Moment hierarchy for the spin-1 Heisenberg model on the J₁–J₂ face-centred cubic lattice, J = (−1, 0.5)

Spins 1 sit on the infinite J₁–J₂ face-centred cubic lattice. Its 3D cell has one site (A), and A(1,0,0) is A shifted by (1,0,0) cells. Each cell's nine bonds form two symmetry classes:
class 1, J₁ = −1: A–A(1,0,0), A–A(0,1,0), A–A(0,0,1), A–A(1,−1,0), A–A(1,0,1), A–A(0,1,1) (first neighbours, making a connected net)
class 2, J₂ = 0.5: A–A(1,1,1), A–A(1,−1,1), A–A(1,−1,−1) (second neighbours, making separate nets)
H = Σ J Sᵢ·Sⱼ counts each bond once, with ħ = 1. Bound the ground-state energy per site, e.

Bounds and proved ranges are rounded outwards (lower ends down, upper ends up), and a tiny safety margin can shift even round values. Gaps and percentages come from the printed numbers.

Let c₁, c₂ be the means of ⟨S·S⟩ over each class. Then e = −6c₁ + 1.5 c₂. Squares give a first bound. Their four-spin terms cancel by S×S = iS, and an unbonded pair is given its extreme S·S.
Let S be A's spin, and L₁ the sum over A(1,0,0), A(−1,0,0), A(0,1,0), A(0,−1,0), A(0,0,1), A(0,0,−1), A(1,−1,0), A(−1,1,0), A(1,0,1), A(−1,0,−1), A(0,1,1), A(0,−1,−1) and L₂ the sum over A(1,1,1), A(−1,−1,−1), A(1,−1,1), A(−1,1,−1), A(1,−1,−1), A(−1,1,1). For U = 10.5 S − L₁ + 0.2 L₂ + iS×(L₁ − 0.2 L₂) and V = −10.5 + S·(L₁ − 0.2 L₂),
  0 ≤ U†·U + V² = 330.75 − 66S·L₁ + 12.48 S·L₂ + 3L₁² − 1.2 L₁·L₂ + 0.12 L₂².
On average S·L₁ = 12c₁, S·L₂ = 6c₂, L₁² ≤ 84 + 48c₁ + 24c₂, L₁·L₂ ≥ −96 + 24c₁ and L₂² ≤ 42, so −676.8 c₁ + 146.88 c₂ ≥ −702.99.
Multiplying by 0.008865 gives e ≥ −6.23201 + R, with the remainder R = −0.00017 c₁ + 0.19791 c₂ (rounded away from zero). Since c₁ ≤ 1 and c₂ ≥ −2, R ≥ −0.39599. So e ≥ −6.6280.

Any state bounds e from above. These repeat a unit along the given cell vectors, perhaps with commuting or disjoint gates on top, so that interval arithmetic can evaluate them on the infinite lattice.
optimized unit | repeated by | e ≤
one unentangled spin | (1,0,0) (0,1,0) (0,0,1) | −4.4999
one spin with 9 commuting gates exp(−iθSᶻSᶻ), one a bond, in local axes | (1,0,0) (0,1,0) (0,0,1) | −4.4999
one 10-site cluster | (2,−1,−1) (1,0,2) (0,2,0) | −4.4999
one 10-site cluster joined by three 3-site gates | (2,−1,−1) (1,0,2) (0,2,0) | −4.4999

The matrix ⟨P†Q⟩ over any list of operators is positive semidefinite in every state. A ground state averaged over symmetries keeps its energy, so entries can be equated under translations and 48 point operations, and many vanish or coincide by spin symmetries and time reversal. Optimizing over the remaining entries, or moments, is a semidefinite program, whose dual certificate is verified in interval arithmetic. The list is centred on A, with 1 included, and reach is the sum of an operator's sites' distances from the centre, in bonds. For example, with A, A(1,0,0), A(1,1,1) as sites 0 to 2, the matrix's real part, summed over components, includes
P \ Q | S₀ | S₁ | S₂ | iS₀×S₁ | iS₀×S₂
S₀ | 2 | c₁ | c₂ | −c₁ | −c₂
S₁ | c₁ | 2 | c₁ | c₁ | 0
S₂ | c₂ | c₁ | 2 | 0 | c₂
iS₀×S₁ | −c₁ | c₁ | 0 | 4 − c₁ − ⟨(S₀·S₁)²⟩ | 2c₁ − Re⟨(S₀·S₁)(S₀·S₂)⟩
iS₀×S₂ | −c₂ | 0 | c₂ | 2c₁ − Re⟨(S₀·S₁)(S₀·S₂)⟩ | 4 − c₂ − ⟨(S₀·S₂)²⟩

rung | operators added (how many) | moments | e ≥ | relative gap to −4.4999 | uncertified c₁, c₂ | seconds
1 | Sᵢ to reach 1 (19) | 6 | −9.0001 | 100% | 2.00, 2.00 | <0.1
2 | Sᵢ·Sⱼ on bonds to reach 2 (78) | 63 | −9.0001 | 100% | 2.00, 2.00 | <0.1
3 | Sᵢ×Sⱼ on bonds to reach 2 (78) | 125 | −4.5001 | 0.0044% | 1.00, 1.00 | 0.1
4 | rank-2 SᵢSⱼ on bonds to reach 2 (78) | 125 | −4.5001 | 0.0044% | 1.00, 1.00 | 0.2
5 | products of spins two steps apart to reach 2 (477) | 845 | −4.5001 | 0.0044% | 1.00, 1.00 | 3
6 | Sᵢ×Sⱼ on bonds to reach 3 (264) | 1592 | −4.5001 | 0.0044% | 1.00, 1.00 | 11
Rank 2 is the symmetric traceless part of the tensor product, and pairs two steps apart get all three products. The levels of a bond require −c₁ ≥ −1, but rungs 1 and 2 have −2.00 and −2.00. Rung 3 has −1.00.

Starting from rung 5's −4.5001, each group of operators is either dropped or extended by one shell, and the extensions' gains were used to choose rung 6:
operators | e ≥ if dropped | next reach (how many) | moments | e ≥ if extended
Sᵢ | −6.0001 | 2 (85) | 845 | −4.5001
Sᵢ·Sⱼ on bonds | −5.6799 | 3 (264) | 1233 | −4.5001
Sᵢ×Sⱼ on bonds | −5.8529 | 3 (264) | 1592 | −4.5001
rank-2 SᵢSⱼ on bonds | −4.5001 | 3 (264) | 1966 | −4.5001
products of spins two steps apart | −4.5001 | not run | – | –

Rung 3 raises the −6.6280 worked out above to −4.5001, with a separate certificate that isn't printed. So −4.5001 ≤ e ≤ −4.4999. Minimizing and maximizing a mean under rung 5 and e ≤ −4.4999 bounds it too.
symmetry-averaged mean | rung 6, uncertified | best trial state | proved range
c₁ | 1.000 | 1.000 | ≥ 0.999
c₂ | 1.000 | 1.000 | ≥ 0.999
S·S on A–A(1,1,0) (2 steps) | 1.000 | not run | ≥ 0.999
S·S on A–A(2,0,0) (2 steps) | 1.000 | not run | ≥ 0.999
S·S on A–A(1,1,−1) (3 steps) | 1.000 | not run | ≥ 0.994
S·S on A–A(2,1,0) (3 steps) | 1.000 | not run | ≥ 0.997

At other values of the spin S, rung 5 and a state with commuting gates, its repeating unit and angles chosen afresh for each row, give these bounds, beside the rung's uncertified means, all divided by S²:
S | e/S² ≥ | e/S² ≤ | relative gap | c₁ | c₂ | S·S on A–A(1,1,0)
1/2 | −4.5001 | −4.4999 | 0.0044% | 1.00 | 1.00 | 1.00
3/2 | −4.5001 | −4.4999 | 0.0044% | 1.00 | 1.00 | 1.00
2 | −4.5001 | −4.4999 | 0.0044% | 1.00 | 1.00 | 1.00
5/2 | −4.5001 | −4.4999 | 0.0044% | 1.00 | 1.00 | 1.00
3 | −4.5001 | −4.4999 | 0.0044% | 1.00 | 1.00 | 1.00